A particle in a wavy disc with the harmonics 1 and 4

A hard wall follows (0.8ρ cos t, ρ sin t), with ρ = 1 + 0.4 cos t − 0.1 cos 4t. Bound the lowest eigenvalue λ of the continuum −∇² inside.

Bounds, including those on the sums u and v, are rounded outwards (lower ones down, upper ones up). Percentages come from the printed bounds.

The area is 0.868π, so Faber–Krahn gives λ ≥ 6.662. In polar coordinates, these two sums solve −∇²ψ = k²ψ exactly, for k = 2.58 and 2.82:

u = J₀(2.58r) + J₁(2.58r) cos θ − 0.37 J₂(2.58r) cos 2θ + 0.18 J₃(2.58r) cos 3θ − 2.4 J₄(2.58r) cos 4θ + 2.8 J₅(2.58r) cos 5θ
v = J₀(2.82r) + 1.4 J₁(2.82r) cos θ − 0.4 J₂(2.82r) cos 2θ + 0.3 J₃(2.82r) cos 3θ − 1.9 J₄(2.82r) cos 4θ + 1.4 J₅(2.82r) cos 5θ

Along the part of the wall that symmetry doesn't repeat, with each term rounded to three decimals and left out if that gives zero:

t | r, θ | u on the wall | v on the wall
0° | 1.040, 0.0° | −0.135 + 0.447 − 0.173 + 0.045 − 0.223 + 0.075 = 0.036 | −0.236 + 0.509 − 0.194 + 0.089 − 0.234 + 0.055 = −0.011
15° | 1.089, 18.5° | −0.189 + 0.385 − 0.141 + 0.028 − 0.071 − 0.004 = 0.008 | −0.283 + 0.414 − 0.155 + 0.055 − 0.074 − 0.003 = −0.046
30° | 1.193, 35.8° | −0.285 + 0.251 − 0.057 − 0.017 + 0.274 − 0.134 = 0.032 | −0.358 + 0.220 − 0.060 − 0.033 + 0.280 − 0.096 = −0.047
45° | 1.252, 51.3° | −0.328 + 0.156 + 0.039 − 0.056 + 0.356 − 0.038 = 0.129 | −0.384 + 0.109 + 0.040 − 0.105 + 0.359 − 0.027 = −0.008
60° | 1.192, 65.2° | −0.285 + 0.130 + 0.117 − 0.056 + 0.054 + 0.111 = 0.071 | −0.357 + 0.114 + 0.123 − 0.106 + 0.056 + 0.080 = −0.090
75° | 1.041, 77.9° | −0.136 + 0.094 + 0.158 − 0.027 − 0.149 + 0.065 = 0.005 | −0.237 + 0.107 + 0.177 − 0.053 − 0.156 + 0.048 = −0.114
90° | 0.900, 90.0° | 0.044 + 0.155 − 0.138 = 0.061 | −0.067 + 0.180 − 0.147 = −0.034
105° | 0.836, 102.1° | 0.134 − 0.118 + 0.130 + 0.017 − 0.071 − 0.024 = 0.068 | 0.024 − 0.155 + 0.155 + 0.034 − 0.076 − 0.018 = −0.036
120° | 0.811, 114.8° | 0.171 − 0.239 + 0.089 + 0.025 + 0.015 − 0.020 = 0.041 | 0.063 − 0.318 + 0.107 + 0.051 + 0.016 − 0.015 = −0.096
135° | 0.740, 128.7° | 0.277 − 0.363 + 0.027 + 0.019 + 0.062 + 0.004 = 0.026 | 0.174 − 0.498 + 0.033 + 0.039 + 0.068 + 0.003 = −0.181
150° | 0.601, 144.2° | 0.483 − 0.458 − 0.029 + 0.004 + 0.026 + 0.006 = 0.032 | 0.401 − 0.656 − 0.035 + 0.008 + 0.028 + 0.005 = −0.249
165° | 0.459, 161.5° | 0.679 − 0.469 − 0.046 − 0.003 − 0.003 = 0.158 | 0.623 − 0.692 − 0.058 − 0.007 − 0.004 = −0.138
180° | 0.400, 180.0° | 0.751 − 0.450 − 0.045 − 0.004 − 0.007 − 0.001 = 0.244 | 0.706 − 0.670 − 0.057 − 0.008 − 0.008 − 0.001 = −0.038

A fine grid with a bound on the second derivative proves u ≥ 0.0019 and v ≤ −0.0076 on the whole wall. As v(0) = 1, a nodal domain of v lies inside, so λ ≤ 2.82² = 7.9524. If u were negative somewhere inside, that nodal domain would have the level 2.58², and so by Faber–Krahn an area of at least 0.8688π. The area 0.868π is too small. So u is positive, and by Barta λ ≥ 2.58² = 6.6564, which falls short of the first bound. Linear programs for the coefficients, which must leave a margin for the gaps in the grid, give:

highest order | lower | upper | gap/upper | time
0 | 3.68 | none found | – | 0.2 s
1 | 5.38 | 9.59 | 44% | 0.5 s
2 | 5.79 | 8.70 | 33% | 0.4 s
4 | 6.56 | 7.84 | 16% | 0.5 s
7 | 7.03 | 7.45 | 5.6% | 0.9 s
11 | 7.07 | 7.40 | 4.5% | 1.3 s
17 | 7.12 | 7.36 | 3.3% | 2.0 s

The best lower bound, 7.12, beats Faber–Krahn by 6.9%.